One qubit and two modes with anisotropic coupling

With Pauli matrices X, Y, Z and untruncated oscillators a and b, in units of a's quantum,
H = a†a + 1.5b†b + [(X − 0.5iY)a† + h.c.] + [(0.4X − 0.2iY)b† + h.c.].
Bound the ground energy E from below, by sums of squares and by constraints on the ground state's moments.

Bounds are rounded outwards (lower ones down, upper ones up). Gaps and percentages come from the printed numbers, unless stated otherwise.

H is real and commutes with Z(−1)^(a†a + b†b). A Ritz state with up to 10 quanta gives E ≤ −1.31406440, which is S ≈ 1.31 below the uncoupled level at 0. Dropping the squares A†A with A = X − 0.5iY + a and 1.5A†A with A = (4/15)X − (2/15)iY + b leaves −83/60 − (83/75)Z, so E ≥ −2.4900, a gap of 0.90 S.

Any other squares A†A may be dropped too, if what remains acts on the qubit alone. Letting A combine a, a†, b, b† and qubit operators of the same symmetry gives −1.6946, closing 68% of that gap. Further terms in A, the best pair first:
Za and Za†: −1.3770, 95% closed (in their place, the pair with Zb would reach about −1.6323).
Zb and Zb†: −1.3672, 95% closed.

Pruned and rounded, such a certificate is H = R + Σ Qᵢⱼvᵢ†vⱼ, with Q positive semidefinite and given by its lower triangle:
v = (X, iY, a, a†, b, Za, Za†),
Q = [0.647; 0.099, 0.567; 0.345, −0.095, 0.401; 0.155, 0.155, 0, 0.099; 0.4, −0.2, 0, 0, 1.5; −0.095, 0.345, −0.099, 0, 0, 0.401; 0.155, 0.155, 0, 0.099, 0, 0, 0.099].
Expanding reproduces H's terms with oscillators, here up to adjoints:
Xa: 0.345 + 0.155 + 0.345 + 0.155 = 1
iYa: 0.095 + 0.155 + 0.095 + 0.155 = 0.5
Xb: 0.4
iYb: 0.2
a†a: 0.401 + 0.099 + 0.401 + 0.099 = 1
b†b: 1.5
Za†a: −2·0.099 + 2·0.099 = 0
What remains is R = −1.412, so E ≥ −1.412. This short version closes 92% of the first gap.

Allowing every A that is linear in the oscillators is the same as minimizing ⟨H⟩ over moments of degree 2 with all ⟨A†A⟩ ≥ 0, and gives −1.3672. An eigenstate also has ⟨[H, O]⟩ = 0, which that optimum violates. Of the most violated cases, these four gain most, with shares from unrounded bounds:
[H, Xa] = −1 − 0.5Z − Xa + Za² − Za†a + 0.4(Zab − Zb†a) has the mean 0.25. Imposed alone, it closes 40% of what is left.
[H, iYa] = −0.5 − Z − iYa − 2(Za² + Za†a) − 0.8(Zab + Zb†a) has the mean −0.25. Imposed alone, it closes 5.3% of what is left.
[H, Xb] = −0.4 − 0.2Z − 1.5Xb + Zab − Za†b + 0.4(Zb² − Zb†b) has the mean 0.072. Imposed alone, it closes 3.6% of what is left.
[H, iYb] = −0.2 − 0.4Z − 1.5iYb − 2(Zab + Za†b) − 0.8(Zb² + Zb†b) has the mean −0.069. Imposed alone, it closes 1.2% of what is left.
A ground state has ⟨O†[H, O]⟩ ≥ 0 as well, since O cannot lower its energy. The cases that limit the fourth moments are
O = a²: ⟨2Xa†²a − iYa†²a + 2a†²a²⟩ ≤ 0.
O = ab: ⟨0.4Xa†b†a − 0.2iYa†b†a + Xa†b†b − 0.5iYa†b†b + 2.5a†b†ab⟩ ≤ 0.
O = b²: ⟨0.8Xb†²b − 0.4iYb†²b + 3b†²b²⟩ ≤ 0.

In the table O runs over the products whose commutator fits the degree, and ⟨Oᵢ†[H, Oⱼ]⟩ is a positive matrix.
constraints | moments | lower bound | gap/S | time
degree 2: squares | 17 | −1.3672 | 0.041 | 10 ms
and [H, O] | 17 | −1.3414 | 0.021 | 10 ms
and O†[H, O] | 17 | −1.3414 | 0.021 | 30 ms
degree 4: squares alone | 75 | −1.3672 | 0.041 | 50 ms
and O†[H, O] for O = a², ab, b² | 75 | −1.3189 | 0.0037 | 40 ms
and [H, O] | 75 | −1.3157 | 0.0012 | 40 ms
and O†[H, O] | 75 | −1.31406456* | 1.2e-7 | 0.1 s
*Proved, but the solver was too inaccurate to tell whether these constraints give more.
Squares of degree 4 alone gain nothing, as their quartic terms cannot cancel. The solver's residuals are bounded with the ground state's ‖aᵏψ‖ ≤ 1.5ᵏ and ‖bᵏψ‖ ≤ 0.4ᵏ, which follow from taking those powers for O. Maximizing ⟨H⟩ under the last row's constraints gives E ≤ −1.313994 with no trial state.

With ⟨H⟩ held below the Ritz bound, the sixth row encloses these moments of the equal mixture of ground states:
moment | first row's optimum (uncertified) | proved
⟨Xa⟩ | −0.882 | [−0.778, −0.772]
⟨iYa⟩ | −0.247 | [−0.250, −0.244]
⟨Xb⟩ | −0.250 | [−0.228, −0.226]
⟨iYb⟩ | −0.081 | [−0.085, −0.083]
⟨a²⟩ | 0.759 | [0.647, 0.656]
⟨a†a⟩ | 0.781 | [0.614, 0.623]
⟨b†b⟩ | 0.063 | [0.053, 0.055]